Order of two Bloch levels at Z in a tetragonal lattice with space group P42₁2

A particle in the infinite continuum has H = −∇² + V, with

V = −0.5 C₁ + 0.6 C₂ − 0.3 C₃
C₁ = cos z
C₂ = cos x sin z − cos y sin z
C₃ = sin 2x sin y + sin x sin 2y

The coordinates are the phases bᵢ·r of the cell's reciprocal basis, so ∇² = ∂x² + ∂y² + 1.5∂z², with energies in units of ħ²b₁²/2m. Reciprocal vectors G = (h, j, l) have integer entries, and |G|² = h² + j² + 1.5l².

At Bloch vector k = (0, 0, 1/2), sector A is even under (x, y, z) → (y + π, −x + π, z), and odd under (−x + π, y + π, −z). Sector B is even under (−x + π, y + π, −z) and (−y, −x, −z). Bound their lowest levels, E_A and E_B, and Δ = E_B − E_A.

Bounds are rounded outwards (lower ones down, upper ones up), and each term in a sum's upper bound is rounded up. Percentages, and bounds on Δ for this V, come from the printed numbers.

Term by term V ≥ −(0.5×1 + 0.6×2 + 0.3×2) = −2.3, and subdividing the cell proves V ≥ v = −1.31.

Sector A has symmetrized waves of kinetic energy 0.375, 1.375, 2.375, …, of which five are needed.

function | kinetic energy t | mean square
f₁ = sin(z/2) | 0.375 | 1/2
f₂ = cos x cos(z/2) − cos y cos(z/2) | 1.375 | 1/2
f₃ = sin(3z/2) | 3.375 | 1/2
f₄ = cos x cos(3z/2) − cos y cos(3z/2) | 4.375 | 1/2
f₅ = sin 2x sin y sin(z/2) + sin x sin 2y sin(z/2) | 5.375 | 1/4

C₁f₁ = −(1/2) f₁ + (1/2) f₃
C₂f₁ = (1/2) f₂ − (1/2) f₄
C₃f₁ = f₅
Vf₁ = 0.25 f₁ + 0.3 f₂ − 0.25 f₃ − 0.3 f₄ − 0.3 f₅

So f₁ has energy θ = 0.375 + 0.25 = 0.625, and squared couplings (after normalization) w₂ = 0.3² = 0.09, w₃ = 0.25² = 0.0625, w₄ = 0.3² = 0.09 and w₅ = 0.3²/2 = 0.045. W = V − v is nonnegative with mean 1.56 in f₁, so Cauchy–Schwarz gives W ≥ |Wf₁⟩⟨Wf₁|/⟨f₁, Wf₁⟩ (Aronszajn). This rank-one term lifts the lowest level of −∇² + v from −0.935 to at least E, for any E between that and the next level, 0.065, at which Σ w/(t + v − E) ≤ 1.56²/(E + 0.935) − 1.56. At E = −0.03 the left side is 0.09/0.095 + 0.0625/2.095 + 0.09/3.095 + 0.045/4.095 ≤ 0.948 + 0.030 + 0.030 + 0.011 = 1.019 and the right is at least 1.129, so E_A ≥ −0.03. V averages −0.25 in f₂, so f₁ + u f₂ has energy (0.625 + 0.6 u + 1.125 u²)/(1 + u²), and u = −0.47 gives E_A ≤ 0.49.

Sector B starts at t = 0.375, 1.375, 2.375, …, of which five are needed.

function | t | mean square
g₁ = cos(z/2) | 0.375 | 1/2
g₂ = cos x sin(z/2) − cos y sin(z/2) | 1.375 | 1/2
g₃ = cos(3z/2) | 3.375 | 1/2
g₄ = cos x sin(3z/2) − cos y sin(3z/2) | 4.375 | 1/2
g₅ = sin 2x sin y cos(z/2) + sin x sin 2y cos(z/2) | 5.375 | 1/4

C₁g₁ = (1/2) g₁ + (1/2) g₃
C₂g₁ = (1/2) g₂ + (1/2) g₄
C₃g₁ = g₅
Vg₁ = −0.25 g₁ + 0.3 g₂ − 0.25 g₃ + 0.3 g₄ − 0.3 g₅

Here θ = 0.375 − 0.25 = 0.125, and w₂ = 0.3² = 0.09, w₃ = 0.25² = 0.0625, w₄ = 0.3² = 0.09 and w₅ = 0.3²/2 = 0.045. Now W has mean 1.06, and E = −0.19 lies between −0.935 and 0.065. The sum is 0.09/0.255 + 0.0625/2.255 + 0.09/3.255 + 0.045/4.255 ≤ 0.353 + 0.028 + 0.028 + 0.011 = 0.420, against 1.06²/0.745 − 1.06 ≥ 0.448, so E_B ≥ −0.19. V averages 0.25 in g₂, so g₁ + u g₂ has energy (0.125 + 0.6 u + 1.625 u²)/(1 + u²), and u = −0.19 gives E_B ≤ 0.07.

So far −0.68 ≤ Δ ≤ 0.1, which leaves the order open. Now let P project on a sector's n functions of least kinetic energy, listed above or not. Ritz's upper bound ignores the rest. Schur's lower bound keeps the couplings to them, but lowers V to −1.31 among them. Aronszajn's lowers W = V + 1.31 ≥ 0 to WP(PWP)⁻¹PW, and also bounds the second level, which Temple's inequality needs.

sector | n | Ritz (upper) | Schur | Aronszajn | Temple | (upper − best lower)/splitting | time
A | 1 | 0.63 | −0.08 | −0.03 | −4.85 | 167% | 4 ms
A | 3 | 0.477 | 0.371 | 0.382 | 0.120 | 24% | 4 ms
A | 9 | 0.4135 | 0.4115 | 0.4116 | 0.3954 | 0.48% | 5 ms
A | 20 | 0.411876 | 0.411852 | 0.411853 | 0.411470 | 0.0058% | 5 ms
A | 46 | 0.41185495 | 0.41185482 | 0.41185483 | 0.41185151 | 3.0×10⁻⁵% | 9 ms
B | 1 | 0.13 | −0.24 | −0.19 | −1.01 | 81% | 4 ms
B | 3 | 0.066 | −0.004 | 0.002 | −0.095 | 16% | 4 ms
B | 9 | 0.01771 | 0.01716 | 0.01718 | 0.01453 | 0.13% | 5 ms
B | 20 | 0.017279 | 0.017239 | 0.017240 | 0.016940 | 0.0099% | 6 ms
B | 46 | 0.01724344 | 0.01724335 | 0.01724335 | 0.01724220 | 2.3×10⁻⁵% | 9 ms

Hence −0.39461160 ≤ Δ ≤ −0.39461139, and B is lower. Among all the levels at this k (uncertified), E_A is band 2 and E_B is band 1.

First-order perturbation theory gives Δ = −0.5. Second order gives 0.625 − 0.09/1 − 0.0625/3 − 0.09/4 − 0.045/5 ≈ 0.4827 for A, which is provably too high, by about 18% of |Δ|. For B it gives 0.125 − 0.09/1 − 0.0625/3 − 0.09/4 − 0.045/5 ≈ −0.0173, which is provably too low, by about 8.8% of |Δ|.

With λV in place of V, second order predicts Δ ≈ −0.5 λ.

λ | predicted | certified Δ
−1 | 0.500 | [0.394, 0.395]
0.25 | −0.125 | [−0.124, −0.123]
0.5 | −0.250 | [−0.237, −0.236]
1 | −0.500 | [−0.395, −0.394]
2 | −1.00 | [−0.424, −0.423]
4 | −2.00 | [−0.248, −0.247]